Shifting the density of four strictly correlated dipoles on 9 sites of a triangular lattice

A finite lattice model has four dipoles, at most one per site. Along two unit vectors at 60°, the sites are A (5,0), B (3,1), C (4,1), D (2,2), E (4,2), F (1,3), G (2,3), H (0,4), J (1,4):

        A
     B C
    D   E
   F G
  H J

The dipolar pair energy 400/r³ is rounded to w = 400, 77, 50, 22, 15, 10, 9, 6, 4 at squared distances r² = 1, 3, 4, 7, 9, 12, 13, 16, 21. For 0 ≤ x ≤ 0.7 the mean occupations are ρ = A x, B 0.7 − x, C 0.7 − x, D 0.7, E 0.4, F 0.7 − x, G 0.6, H x, J 0.2 + x. A plan is a mixture of configurations (lists of occupied sites) with these means, and V(x) is the least mean repulsion of any plan.

The pair energies are
   B   C   D   E   F   G   H   J
A 77 400  22  77   9  15   4   6
B    400 400  77  50  77  15  22
C         77 400  22  50   9  15
D             50 400 400  50  77
E                 22  77  10  22
F                    400 400 400
G                         77 400
H                            400

Lower bounds. For a potential u on the sites, let c be the least of repulsion minus summed u over the 126 configurations. Averaging over a plan gives V(x) ≥ c + Σ u_i ρ_i(x), a line of slope u_A + u_H + u_J − u_B − u_C − u_F. Each u below is optimal at the stated x, and a configuration that attains c is in brackets.
1. At x = 0, u = (300, 741, 713, 1091, 390, 686, 768, 0, 335) has c = 991 − 2900 = −1909 (ABDG) and Σuρ = 2945.5 − 1505x, so V ≥ 1036.5 − 1505x.
2. At x = 0.7, u = (0, 50, 49, 373, 50, 655, 716, 355, 707) has c = 597 − 1473 = −876 (ABGJ) and Σuρ = 1379.9 + 308x, so V ≥ 503.9 + 308x.
3. Lines 1 and 2 cross at x ≈ 0.29, where u = (0, 394, 99, 768, 75, 713, 741, 275, 631) has c = 628 − 1848 = −1220 (ABFG) and Σuρ = 1982.6 − 300x, so V ≥ 762.6 − 300x.
4. Lines 1 and 3 cross at x ≈ 0.23, where u = (241, 635, 612, 981, 316, 682, 710, 0, 356) has c = 628 − 2268 = −1640 (ABFG) and Σuρ = 2660.6 − 1332x, so V ≥ 1020.6 − 1332x.
5. Lines 2 and 3 cross at x ≈ 0.43, where u = (0, 96, 95, 419, 78, 662, 744, 355, 707) has c = 597 − 1547 = −950 (ABGJ) and Σuρ = 1509.4 + 209x, so V ≥ 559.4 + 209x.
6. Lines 1 and 4 cross at x ≈ 0.09, where u = (300, 719, 691, 1069, 369, 686, 747, 0, 335) has c = 991 − 2835 = −1844 (ABDG) and Σuρ = 2878.3 − 1461x, so V ≥ 1034.3 − 1461x.
7. Lines 3 and 5 cross at x ≈ 0.40, where u = (0, 394, 95, 772, 75, 717, 741, 279, 631) has c = 628 − 1852 = −1224 (ABFG) and Σuρ = 1985.4 − 296x, so V ≥ 761.4 − 296x.
8. Lines 2 and 5 cross at x ≈ 0.56, where u = (0, 57, 56, 380, 57, 662, 723, 355, 707) has c = 597 − 1487 = −890 (ABGJ) and Σuρ = 1406.5 + 287x, so V ≥ 516.5 + 287x.
9. Lines 4 and 6 cross at x ≈ 0.11, where u = (241, 639, 612, 989, 316, 686, 714, 0, 356) has c = 628 − 2280 = −1652 (ABFG) and Σuρ = 2674.2 − 1340x, so V ≥ 1022.2 − 1340x.

Upper bounds. At both ends, and wherever the highest line changes, a plan attains it:
x = 0: 0.3 BCFG + 0.2 BDEJ + 0.2 CDFG + 0.1 BCDG + 0.1 BDEF + 0.1 CDEF costs 0.3·999 + 0.2·648 + 0.2·1349 + 0.1·1404 + 0.1·999 + 0.1·971 = 1036.5.
Lines 1 and 6, x = 2.2/44 = 0.05: 0.3 BCFG + 0.25 BDEJ + 0.2 CDFG + 0.1 CDEF + 0.05 ABDG + 0.05 BDEF + 0.05 CDGH costs 0.3·999 + 0.25·648 + 0.2·1349 + 0.1·971 + 0.05·991 + 0.05·999 + 0.05·663 = 961.25.
Lines 6 and 9, x = 12.1/121 = 0.1: 0.3 BCFG + 0.3 BDEJ + 0.2 CDFG + 0.1 ADEF + 0.1 CDGH costs 0.3·999 + 0.3·648 + 0.2·1349 + 0.1·580 + 0.1·663 = 888.2.
Lines 9 and 4, x = 1.6/8 = 0.2: 0.2 BDEJ + 0.2 CDGH + 0.1 ABFG + 0.1 ADEF + 0.1 BCFG + 0.1 BEFG + 0.1 CDFJ + 0.1 CDGJ costs 0.2·648 + 0.2·663 + 0.1·628 + 0.1·580 + 0.1·999 + 0.1·703 + 0.1·991 + 0.1·1019 = 754.2.
Lines 4 and 3, x = 258/1032 = 0.25: 0.25 CDGH + 0.15 ABFG + 0.15 BDEJ + 0.15 BEFG + 0.15 CDFJ + 0.1 ADEJ + 0.05 CDGJ costs 0.25·663 + 0.15·628 + 0.15·648 + 0.15·703 + 0.15·991 + 0.1·254 + 0.05·1019 = 687.6.
Lines 3 and 7, x = 1.2/4 = 0.3: 0.3 CDGH + 0.1 ABFG + 0.1 ADEJ + 0.1 ADGJ + 0.1 BDEJ + 0.1 BEFG + 0.1 BEFJ + 0.1 CDFJ costs 0.3·663 + 0.1·628 + 0.1·254 + 0.1·920 + 0.1·648 + 0.1·703 + 0.1·593 + 0.1·991 = 672.6.
Lines 7 and 5, x = 202/505 = 0.4: 0.3 BEFJ + 0.3 CDGH + 0.2 ADGJ + 0.1 ADEJ + 0.1 ADGH costs 0.3·593 + 0.3·663 + 0.2·920 + 0.1·254 + 0.1·568 = 643.
Lines 5 and 8, x = 42.9/78 = 0.55: 0.25 ADGH + 0.2 ADGJ + 0.15 BEFJ + 0.15 CGHJ + 0.15 DEHJ + 0.1 ADEJ costs 0.25·568 + 0.2·920 + 0.15·593 + 0.15·951 + 0.15·609 + 0.1·254 = 674.35.
Lines 8 and 2, x = 12.6/21 = 0.6: 0.3 DEHJ + 0.2 ADGH + 0.2 ADGJ + 0.1 ABGJ + 0.1 AEFJ + 0.1 CGHJ costs 0.3·609 + 0.2·568 + 0.2·920 + 0.1·597 + 0.1·536 + 0.1·951 = 688.7.
x = 0.7: 0.3 AGHJ + 0.3 DEHJ + 0.2 ADGJ + 0.1 ADEJ + 0.1 ADGH costs 0.3·902 + 0.3·609 + 0.2·920 + 0.1·254 + 0.1·568 = 719.5.
Mixing neighbouring plans attains it in between, so V is exact throughout. Its greatest sag below its end-to-end chord is 235.69, and relative to that the largest gap was 34% with 2 lines, 9.9% with 3, 5.7% with 4, 0.78% with 5, 0.35% with 6 or 7 and 0.32% with 8.

At a kink two potentials are optimal, so their difference stops a combination of counts n from fluctuating:
x | slope | in every optimal plan
0.05 | −1505 → −1461 | 22n(BCD) + 21n(EG) = 65
0.1 | −1461 → −1340 | 101n(J) + 80n(FH) + 47n(G) + 27n(E) + 21n(A) + n(C) = 128, and also n(CE) = 1
0.2 | −1340 → −1332 | 2n(D) + n(BFG) = 3
0.25 | −1332 → −300 | 129n(HJ) + 68n(FG) + 7n(D) − 68n(C) = 136
0.3 | −300 → −296 | n(DFH) − n(C) = 1
0.4 | −296 → 209 | 76n(HJ) + 3n(EG) − 55n(F) − 298n(B) − 353n(D) = −274, and also n(BD) = 1
0.55 | 209 → 287 | 13n(BCD) + 7n(EG) = 20
0.6 | 287 → 308 | n(AHJ) = 2
For any bias b between −1332 and −300, V(x) − bx is least at x = 0.25.